Ground-state energy of a 4:1 mixture of vortices with Z = 1 and 8 in 2 dimensions

Classical vortices of the species P and Q, with charges Z = 1 and 8, fill a plane in the proportions 4:1. The pair energy is −Z_i Z_j ln r. A rigid background of charge density −1 neutralizes them, so a formula unit takes the area 12. Bound E₀, the infimum of the energy per formula unit P₄Q over all periodic arrangements, with any cell.

Bounds are rounded outwards (lower ones down, upper ones up). Gaps and other differences come from the printed bounds.

Spread each charge over a disc of radius a. That can only lower the repulsions, and the smeared system's field energy is nonnegative. Undoing the self-energy and the change in the background's attraction leaves (Z²/2)(ln a − 1/4) − πZa²/4 per particle (Onsager, Lieb and Narnhofer). With one radius for all, the best area is ΣZ²/ΣZ = 68/12, so a = 1.343 and E₀ ≥ −15.48 (bounds use the unrounded a). It's better to let each cover just the background that it neutralizes, which gives Z²(½ ln a − 3/8):
species | a | bound per particle | number
P | 0.56419 | −0.66119 | 4
Q | 1.5958 | −9.04462 | 1
The sum is E₀ ≥ −11.6894.

Neutral crystals can coexist as thick slabs, and their energies add. The table gives Ewald energies per particle. It has the pure crystals and the best compounds tried (overall or for this composition), whose free parameters are tuned within a range.
formula | structure type | if unmixed | change | value, at most
P | triangular | – | – | −0.660558
Q | triangular | – | – | −9.004693
PQ | checkerboard | −4.832626 | 0.0026 | −4.830004
PQ₂ | double rows (b/a = 3.74) | −6.223315 | 0.0028 | −6.220516
PQ₂ | snub square | −6.223315 | 0.0037 | −6.219653
P₄Q | squares in squares | −2.329385 | 0.015 | −2.314535
P₆Q | triangles in triangles | −1.852577 | −0.0044 | −1.856996
The lowest combination with the right composition is (1/3) Q + (2/3) P₆Q, with E ≤ −11.6675. Here P₆Q is p6mm with a = 4.021, Q at (0, 0), P at (0.422, 0.844). This state is 0.0219 above the better smearing bound. Overlaps account (from unrounded values) for 0.8% (P–P), 4.2% (P–Q) and 7.7% (Q–Q), and field energy for the rest.

More generally, replace each pair energy by a smooth h_ij(r) that is no larger. If the matrix of Fourier transforms ĥ_ij(k) is positive semidefinite, the sum of h over all pairs and self-pairs is a sum of squares over k, so keeping k = 0 alone gives E₀ ≥ [Σ n_i n_j ∫(h_ij − v_ij)/12 − Σ n_i h_ii(0)]/2, where n = 4, 1 and v_ij is the true pair energy. A semidefinite program takes h_ij as a Gaussian-smoothed pair energy plus a polynomial in r² times a Gaussian, and interval arithmetic verifies it. Its dual is the relaxed optimum, a set of neighbour shells (uncertified, and counted only above 0.02 neighbours) that no crystal need have. The uniform discs aren't among these functions, which is why a low degree can do worse. The table has the nearest shell of each kind of pair. Gaps are relative to ΣZ² = 68, the coupling of a formula unit.
method | P around P | Q around P | Q around Q | lower bound | gap | seconds (per Gaussian width)
one radius | – | – | – | −15.48 | 5.6% | –
own radii | – | – | – | −11.6894 | 0.032% | –
degree 3 | 6.9 at 1.11 | – | – | −11.864 | 0.29% | 0.7
degree 7 | 2.6 at 1.05 | 2.37 at 2.11 | 2.49 at 3.16 | −11.6974 | 0.044% | 1.1
degree 15 | 2.91 at 1.07 | 2.04 at 2.08 | 2.35 at 3.11 | −11.6790 | 0.017% | 2.1
degree 25 | 3.03 at 1.07 | 1.97 at 2.08 | 2.47 at 3.10 | −11.6787 | 0.016% | 3.3
So −11.6787 ≤ E₀ ≤ −11.6675. For comparison, Q has 6 Q around Q at 3.04; P₆Q has 2 P around P at 1.07, 2 Q around P at 2.08 and 6 Q around Q at 4.02.

Do the species mix? For one species with Z = 1 at density 1, the same method proves an energy ε of at least −0.6605588 per particle. By scaling, a fully separated state, whatever its crystals, has E ≥ Σ n Z²(ε + ¼ ln Z) ≥ −11.6470, and the pure crystals above give E ≤ −11.6469. The combination above is lower, so mixing saves between 0.0205 and 0.0318 per formula unit.